Frustrating spins 1 on a singly bridged pair of tetrahedra

All 8 sites have spin s = 1. H = Σ J Sᵢ·Sⱼ over 13 bonds:
J = 2 on 5–7, 6–7, 7–8
J = 1 on 1–3, 1–4, 2–3, 2–4, 4–5
J = x on 1–2, 3–4, 5–6, 5–8, 6–8
As x rises from 0, bound the first point x* at which the ground state's total spin changes.

Bounds are rounded outwards (lower ones down, upper ones up), and the intercepts and slopes of the states' lines are rounded up. Percentages come from the printed bounds.

Write H = A + xB. For x ≤ 0, Lieb–Mattis applies to the sublattices {1,2,5,6,8} and {3,4,7}, of spins 5×1 = 5 and 3×1 = 3, so S = 2. Let E be the lowest energy with S = 2, and F that of the other 8 sectors. Certified diagonalization (<0.1 s) gives, at x = 0:
S | multiplets | energy ≥ | slope ⟨B⟩ ≤
0 | 91 | −12.423 | 3.481
1 | 232 | −13.870 | 4.445
2 | 280 | −14.687 | 4.853
3 | 238 | −13.267 | 4.783
4 | 154 | −10.911 | 4.785
5 | 76 | −7.556 | 4.864
The 3 sectors left out have energy ≥ −3.192.

Split B into solvable pieces, with S(…) summing spins:
  0.5 S(5,6,8)² ≥ 0
  S₁·S₂ ≥ −1×(1 + 1) = −2
  S₃·S₄ ≥ −1×(1 + 1) = −2
Subtract the squares' s(s+1) terms, 1.5×2 = 3. So B ≥ −2 − 2 − 3 = −7. By Weyl, F ≥ −13.87 − 7x while E's state at x = 0 gives E ≤ −14.686 + 4.853x, so x* ≥ 0.816/11.853 ≥ 0.0688.

E and F are concave, so they lie above their chords and below their states' lines ⟨A⟩ + x⟨B⟩. The spin holds while one of E's lines is under F's chords, and has changed once one of F's lines is under E's chords. A coarse scan first finds the spin changed at x = 1, so start there.
x = 1: E ≥ −10.168 with line −8.727 − 1.44x, and F ≥ −10.866 (S = 1) with line −7.114 − 3.751x.
  −14.686 + 4.853x minus F's chord is −0.816 at 0 and 1.033 at 1, so x* ≥ 1×0.816/1.849 ≥ 0.44.
  −7.114 − 3.751x minus E's chord is 7.573 at 0 and −0.697 at 1, so x* ≤ 1×7.573/8.27 ≤ 0.92.
x = 0.7: E ≥ −11.394 with line −14.487 + 4.421x, and F ≥ −11.376 (S = 1) with line −12.613 + 1.77x.
  [0, 0.7] is safe: at worst, at 0.7, −11.392 < −11.376.
  −14.487 + 4.421x minus F's chord is −0.0163 at 0.7 and 0.8 at 1, so x* ≥ 0.7 + 0.3×0.0163/0.8163 ≥ 0.7059.
  −12.613 + 1.77x minus E's chord is 0.02 at 0.7 and −0.675 at 1, so x* ≤ 0.7 + 0.3×0.02/0.695 ≤ 0.7087.
x = 0.71: E ≥ −11.3491 with line −14.4766 + 4.4051x, and F ≥ −11.3578 (S = 1) with line −12.6112 + 1.7656x.
  −14.4766 + 4.4051x minus F's chord is −0.01703 at 0.7 and 0.008821 at 0.71, so x* ≥ 0.7 + 0.01×0.01703/0.025851 ≥ 0.7065.
  −12.6112 + 1.7656x minus E's chord is 0.01872 at 0.7 and −0.008524 at 0.71, so x* ≤ 0.7 + 0.01×0.01872/0.027244 ≤ 0.7069.

So 0.7065 ≤ x* ≤ 0.7069. The width is 0.057% of the lower end, and Weyl's bound reached 9.7% of that end. To first order in x, S = 0 would cross at (−12.423 + 14.687)/(4.853 − 3.481) ≈ 1.65. Classical spins start to cant near 0.667. Further diagonalization finds a ground state with S = 1 at x = 0.709 and 1; S = 0 at x = 1.5, 2 and 3; S = 1 at x = 5 and 10.